Moment hierarchy for the spin-1/2 XXZ model on the centred pyrochlore lattice, J = (0.5, 1), Δ = 0.5

Spins 1/2 with Pauli matrices X, Y, Z sit on the infinite centred pyrochlore lattice (an extra site inside every tetrahedron). Its 3D cell has six sites (A1 to A4, B1, B2), and A2(0,1,0) is A2 shifted by (0,1,0) cells. Each cell's 20 bonds form two symmetry classes:
class 1, J₁ = 0.5: A1–A2, A1–A2(0,1,0), A1–A3, A1–A3(1,0,0), A1–A4, A1–A4(0,0,−1), A2–A3, A2–A3(1,−1,0), A2–A4, A2–A4(0,−1,−1), A3–A4, A3–A4(−1,0,−1) (making a connected net)
class 2, J₂ = 1: A1–B1, A1–B2, A2–B1(0,−1,0), A2–B2, A3–B1(−1,0,0), A3–B2, A4–B1(0,0,1), A4–B2 (spokes, making a connected net)
H = Σ J (XᵢXⱼ + YᵢYⱼ + Δ ZᵢZⱼ) counts each bond once, with Δ = 0.5. Bound the ground-state energy per site, e.

Bounds and proved ranges are rounded outwards (lower ends down, upper ends up). Gaps and percentages come from the printed numbers.

Let t₁, t₂ be the means of ⟨XX + YY⟩ over each class and z₁, z₂ those of ⟨ZZ⟩ over each class. Then e = t₁ + (4/3)t₂ + 0.5 z₁ + (2/3)z₂. Averaged over spin rotations about z, a bond has ⟨XX⟩ = ⟨YY⟩ = t/2. Squares give a first bound. Products are symmetrized, so that anticommuting strings cancel, and a string outside H is bounded by ±1.
Call A1 site 0 and A2, A3, A4, A2(0,1,0), A3(1,0,0), A4(0,0,−1), B1, B2 sites 1 to 8, with T₁ = X₀X₁+X₀X₂+X₀X₃+X₀X₄+X₀X₅+X₀X₆+Y₀Y₁+Y₀Y₂+Y₀Y₃+Y₀Y₄+Y₀Y₅+Y₀Y₆, T₂ = X₀X₇+X₀X₈+Y₀Y₇+Y₀Y₈, T₃ = Z₀Z₁+Z₀Z₂+Z₀Z₃+Z₀Z₄+Z₀Z₅+Z₀Z₆ and T₄ = Z₀Z₇+Z₀Z₈. For V = 3.64 + 0.51 T₁ + T₄,
  0 ≤ V² = 13.2496 + 3.7128 T₁ + 7.28 T₄ + 0.2601 T₁² + 1.02 T₁T₄ + T₄².
On average T₁ = 6t₁, T₄ = 2z₂, T₁² ≤ 48 + 12t₁ − 12z₁, T₁T₄ = 0 and T₄² ≤ 4, so 25.398 t₁ − 3.1212 z₁ + 14.56 z₂ ≥ −29.7344.
Call B1 site 0 and A1, A2(0,1,0), A3(1,0,0), A4(0,0,−1) sites 1 to 4, with T₁ = X₀X₁+X₀X₂+X₀X₃+X₀X₄+Y₀Y₁+Y₀Y₂+Y₀Y₃+Y₀Y₄ and T₂ = Z₀Z₁+Z₀Z₂+Z₀Z₃+Z₀Z₄. For V = 2.78 + T₁ + 0.72 T₂,
  0 ≤ V² = 7.7284 + 5.56 T₁ + 4.0032 T₂ + T₁² + 1.44 T₁T₂ + 0.5184 T₂².
On average T₁ = 4t₂, T₂ = 4z₂, T₁² = 8 + 12t₁ − 8z₂, T₁T₂ = −4t₂ and T₂² = 4 + 12z₁, so 12t₁ + 16.48 t₂ + 6.2208 z₁ + 8.0128 z₂ ≥ −17.802.
Multiplying by 0.001147 and 0.08091 and adding gives e ≥ −1.47447 + R, with the remainder R = −0.00006 t₁ − 0.00007 t₂ + 0.00026 z₁ + 0.00166 z₂ (rounded away from zero). Since t₁ ≤ 2, t₂ ≤ 2, z₁ ≥ −1 and z₂ ≥ −1, R ≥ −0.00218. So e ≥ −1.4767.

Any state bounds e from above. These repeat a unit along the given cell vectors, perhaps with commuting or disjoint gates on top, so that interval arithmetic can evaluate them on the infinite lattice.
optimized unit | repeated by | e ≤
six unentangled spins | (1,0,0) (0,1,0) (0,0,1) | −0.6666
six spins with 20 commuting gates exp(−iθSᶻSᶻ), one a bond, in local axes | (1,0,0) (0,1,0) (0,0,1) | −1.1050
one 15-site and one 9-site cluster | (1,1,1) (1,0,2) (1,−1,−1) | −1.1273
one 12-site cluster joined by two 4-site gates | (1,0,0) (0,1,2) (0,1,0) | −1.1867

The matrix ⟨P†Q⟩ over any list of operators is positive semidefinite in every state. A ground state averaged over symmetries keeps its energy, so entries can be equated under translations and 48 point operations, and many vanish or coincide by spin symmetries and time reversal. Optimizing over the remaining entries, or moments, is a semidefinite program, whose dual certificate is verified in interval arithmetic. Lists are centred on A1 and B1, with 1 included, and reach is the sum of an operator's sites' distances from the centre, in bonds. For example, with A1, A2, B1, A3 as sites 0 to 3, the matrix's real part includes
P \ Q | X₀ | X₁ | X₂ | iZ₀Y₂ | iZ₀Y₃
X₀ | 1 | (1/2)t₁ | (1/2)t₂ | (1/2)t₂ | (1/2)t₁
X₁ | (1/2)t₁ | 1 | ⟨X₁X₂⟩ | 0 | 0
X₂ | (1/2)t₂ | ⟨X₁X₂⟩ | 1 | −z₂ | 0
iZ₀Y₂ | (1/2)t₂ | 0 | −z₂ | 1 | ⟨X₁X₂⟩
iZ₀Y₃ | (1/2)t₁ | 0 | 0 | ⟨X₁X₂⟩ | 1

rung | operators added (how many at each centre) | moments | e ≥ | relative gap to −1.1867 | uncertified t₁, t₂, z₁, z₂ | seconds
1 | X, Y, Z to reach 1 (27+15); H's own bond strings to reach 1 (24+12) | 12 | −1.3958 | 18% | −0.23, −0.67, −0.11, −0.32 | <0.1
2 | X, Y, Z to reach 3 (297+207); H's own bond strings to reach 3 (132+78) | 387 | −1.3958 | 18% | −0.23, −0.67, −0.11, −0.32 | 0.3
3 | other Pauli strings on bonds to reach 2 (120+60) | 445 | −1.3638 | 15% | −0.20, −0.68, −0.03, −0.36 | 0.6
4 | products of spins two steps apart to reach 2 (360+144) | 1087 | −1.3580 | 14% | −0.20, −0.67, −0.02, −0.37 | 3
5 | three-spin products to reach 2 (756+162) | 2396 | −1.3375 | 13% | −0.21, −0.66, −0.08, −0.32 | 14
Three-spin products live on connected triples.

Starting from rung 4's −1.3580, each group of operators is either dropped or extended by one shell, and the extensions' gains were used to choose rung 5:
operators | e ≥ if dropped | next reach (how many) | moments | e ≥ if extended
X, Y, Z | −1.3763 | 4 (621+459) | 1241 | −1.3546
H's own bond strings | −1.3580 | 4 (240+150) | 1769 | −1.3580
other Pauli strings on bonds | −1.3745 | 3 (264+156) | 1411 | −1.3560
products of spins two steps apart | −1.3638 | not run | – | –
three-spin products | absent | 2 (756+162) | 2396 | −1.3375
Dropping X, Y, Z costs most, 0.0183 or 11% of that rung's gap. Of the extensions that were run, that of three-spin products gains most, 0.0205 or 12% of that rung's gap.

Rung 5 raises the −1.4767 worked out above to −1.3375, with a separate certificate that isn't printed. So −1.3375 ≤ e ≤ −1.1867, which is 0.5201 to 0.6709 below the unentangled state's −0.6666. Minimizing and maximizing a mean under rung 4 and e ≤ −1.1867 bounds it too.
symmetry-averaged mean | rung 5, uncertified | best trial state | proved range
t₁ | −0.208 | −0.085 | −0.407 to 0.325
t₂ | −0.658 | −0.665 | −0.934 to −0.396
z₁ | −0.081 | −0.029 | not run
z₂ | −0.318 | −0.301 | −0.580 to −0.118
XX on A1–B1(−1,0,0) (2 steps) | −0.003 | not run | −0.253 to 0.234
XX on A1–A2(1,0,0) (2 steps) | 0.031 | not run | −0.259 to 0.303
XX on A1–A1(1,−1,0) (3 steps) | −0.111 | not run | −0.415 to 0.710
XX on A1–B1(1,−1,0) (3 steps) | 0.008 | not run | not run
XX on A1–B1(1,−1,1) (4 steps) | −0.002 | not run | not run

At other values of Δ, rung 4 and a state with commuting gates, its repeating unit and angles chosen afresh for each row, give these bounds, beside the rung's uncertified means:
Δ | e ≥ | e ≤ | relative gap | t₁ | t₂ | z₁ | z₂ | XX on A1–B1(−1,0,0)
−0.1 | −1.0838 | −0.9097 | 19% | −0.19 | −0.70 | −0.02 | −0.30 | 0.01
0.1 | −1.1698 | −0.9691 | 21% | −0.19 | −0.70 | −0.02 | −0.32 | 0.003
0.3 | −1.2606 | −1.0336 | 22% | −0.19 | −0.70 | −0.01 | −0.34 | −0.001
0.7 | −1.4626 | −1.1816 | 24% | −0.19 | −0.68 | −0.06 | −0.36 | 0.01
0.9 | −1.5698 | −1.2608 | 25% | −0.17 | −0.68 | −0.08 | −0.35 | 0.01
1.3 | −1.7867 | −1.4473 | 23% | −0.16 | −0.69 | −0.09 | −0.34 | 0.02